How small can Ra¹⁰⁺ be?

The radium ion Ra¹⁰⁺ has 78 electrons and a fixed nucleus, with H = Σᵢ(−½∇ᵢ² − 88/rᵢ) + W (continuum, nonrelativistic, atomic units), where W sums 1/rᵢⱼ over 3003 pairs. What do bounds on energies prove about ⟨Σrᵢ⟩, ⟨Σrᵢ²⟩ and ⟨Σ1/rᵢ²⟩ in an exact ground state, of energy E?

Bounds are rounded outwards (lower ones down, upper ones up), as are the two percentages that pin ⟨Σ1/rᵢ²⟩. The gap and percentages come from the printed numbers.

The Hartree–Fock determinant [Xe] 4f¹⁴ 5d¹⁰ ¹S gives E ≤ −23071. So for an observable A and any number t, a lower bound L on H + tA gives, in the ground state, t⟨A⟩ ≥ L − E ≥ L + 23071. Smearing the 78 electrons to Gaussians of width s lowers their repulsion, and their difference from a screening charge (charges q shaped like exp(−r²/a²)) has a positive Coulomb energy. Dropping that square gives Onsager's inequality W ≥ Σᵢu(rᵢ) − D, with u(r) = maxₛ[Σq erf(r/√(a² + s²))/r − 1/(√(2π)s)] and D = ΣΣqq′/√(π(a² + a′²)). That leaves independent electrons, whose lowest levels we add up. At t = 0, (q, a) = (3.4, 0.023), (14.3, 0.084), (33.6, 0.26), (26.3, 0.68) gives D ≤ 8555.15 (the unrounded sum of self-energies near 201, 971, 1732, 406 and cross terms near 630, 494, 148, 1984, 619, 1370). At a few radii, with one term for each Gaussian and the smeared electron's self-energy last, adding the terms as rounded:

r | best s | u(r) | screened charge 88 − ru
0.01 | 0.012 | 141 + 189 + 146 + 44 − 33 = 487 | 83.1
0.03 | 0.017 | 98 + 181 + 145 + 44 − 23 = 445 | 74.7
0.1 | 0.036 | 34.0 + 125.6 + 137.7 + 43.3 − 11.1 = 329.5 | 55.1
0.3 | 0.085 | 11.3 + 47.6 + 98.5 + 40.7 − 4.7 = 193.4 | 30.0
1 | 0.31 | 3.40 + 14.30 + 33.58 + 24.76 − 1.29 = 74.75 | 13.3

Lower bounds on the filled levels of −½∇² − 88/r + u are 1s² −3400.90, 2s² −593.24, 2p⁶ −575.09, 3s² −152.62, 3p⁶ −143.41, 3d¹⁰ −125.68, 4s² −41.86, 4p⁶ −37.59, 4d¹⁰ −29.49, 4f¹⁴ −18.33, 5s² −13.05, 5p⁶ −11.41, 5d¹⁰ −8.50, so E ≥ −14901.66 − 8555.15 ≥ −23457. That gap, 386 or 1.7% of the upper bound's size, gets divided by t, so t can't be small, while a large t distorts the atom.

The virial theorem puts the kinetic energy at T ≤ 23457. Hardy's inequality gives ⟨Σ1/rᵢ²⟩ ≤ 8T ≤ 187656. Filling oscillator shells, 2 × 1.5 + 6 × 2.5 + 12 × 3.5 + 20 × 4.5 + 30 × 5.5 + 8 × 6.5 = 367, gives ⟨Σrᵢ²⟩ ≥ 367²/2T ≥ 2.8. Filling hydrogenic ones gives ⟨Σ1/rᵢ⟩ ≤ 2√((2/2 + 8/8 + 18/18 + 32/32 + 18/50)T) ≤ 640, so ⟨Σrᵢ⟩ ≥ 78²/640 ≥ 9.5. Adding tA to the one-electron potential, and refitting the screening, gives, around the best t:

A | t | L | ⟨A⟩
Σ1/rᵢ² | −0.015 | −24117 | ≤ 69734
Σ1/rᵢ² | −0.03 | −24880 | ≤ 60300
Σ1/rᵢ² | −0.07 | −27755 | ≤ 66915
Σ1/rᵢ² | 0.03 | −22357 | ≥ 23800
Σ1/rᵢ² | 0.07 | −21197 | ≥ 26771
Σ1/rᵢ² | 0.15 | −19486 | ≥ 23900
Σrᵢ | 70 | −21582 | ≥ 21.2
Σrᵢ | 150 | −19724 | ≥ 22.3
Σrᵢ | 300 | −16641 | ≥ 21.4
Σrᵢ² | 70 | −22505 | ≥ 8.0
Σrᵢ² | 150 | −21705 | ≥ 9.1
Σrᵢ² | 300 | −20546 | ≥ 8.4

With the term 150r², (q, a) = (2.6, 0.02), (10.3, 0.065), (24, 0.18), (41.1, 0.38) gives D ≤ 10329.65 and, per electron, the lower bounds 1s² −3356.44, 2s² −553.75, 2p⁶ −534.73, 3s² −116.80, 3p⁶ −107.42, 3d¹⁰ −89.42, 4s² −1.18, 4p⁶ 3.05, 4d¹⁰ 10.81, 4f¹⁴ 20.52, 5s² 52.68, 5p⁶ 54.74, 5d¹⁰ 58.12, so H + tA ≥ −11374.76 − 10329.65 ≥ −21705. Hence ⟨Σrᵢ²⟩ ≥ (−21705 + 23071)/150 ≥ 9.1.

With the term 150r, (q, a) = (2.7, 0.02), (11.2, 0.068), (27.5, 0.19), (36.5, 0.39) gives D ≤ 10534.91 and, per electron, the lower bounds 1s² −3346.02, 2s² −537.52, 2p⁶ −519.72, 3s² −91.91, 3p⁶ −83.23, 3d¹⁰ −66.81, 4s² 31.79, 4p⁶ 35.78, 4d¹⁰ 43.03, 4f¹⁴ 51.95, 5s² 86.02, 5p⁶ 87.98, 5d¹⁰ 91.23, so H + tA ≥ −9188.62 − 10534.91 ≥ −19724. Hence ⟨Σrᵢ⟩ ≥ (−19724 + 23071)/150 ≥ 22.3.

The term −0.03/r² lowers the effective l of s states to √(¼ − 0.06) − ½ = −0.064. Then (q, a) = (3.3, 0.021), (13.9, 0.081), (32.8, 0.25), (27.6, 0.66) gives D ≤ 8652.74 and, per electron, the lower bounds 1s² −3935.93, 2s² −648.78, 2p⁶ −589.22, 3s² −164.74, 3p⁶ −146.05, 3d¹⁰ −126.49, 4s² −44.99, 4p⁶ −38.18, 4d¹⁰ −29.60, 4f¹⁴ −18.21, 5s² −13.78, 5p⁶ −11.48, 5d¹⁰ −8.47, so H + tA ≥ −16226.56 − 8652.74 ≥ −24880. Hence ⟨Σ1/rᵢ²⟩ ≤ (−24880 + 23071)/(−0.03) ≤ 60300.

For comparison, per electron in the determinant's (not canonical) orbitals:

subshell | ⟨1/r²⟩ | ⟨r⟩ | ⟨r²⟩
1s | 15326 | 0.0172 | 0.000395
2s | 1732 | 0.0720 | 0.00608
2p | 579 | 0.0608 | 0.00447
3s | 403 | 0.180 | 0.0368
3p | 135 | 0.171 | 0.0337
3d | 78.9 | 0.148 | 0.0256
4s | 107 | 0.387 | 0.168
4p | 35.7 | 0.387 | 0.170
4d | 19.9 | 0.386 | 0.171
4f | 11.9 | 0.379 | 0.168
5s | 25.7 | 0.818 | 0.745
5p | 8.34 | 0.856 | 0.819
5d | 4.11 | 0.957 | 1.03
sum over all 78 | 40931 | 32.0 | 22.7

So ⟨Σ1/rᵢ²⟩, of which 1s supplies 75%, is pinned between 65% and 148% of the determinant's value. The bound on ⟨Σrᵢ⟩ reaches 70% (from T alone, 30%), and that on ⟨Σrᵢ²⟩, of which 5d supplies 45%, reaches 40% (from T alone, 12%). Neither gets an upper bound, since for t < 0 the energy is unbounded below.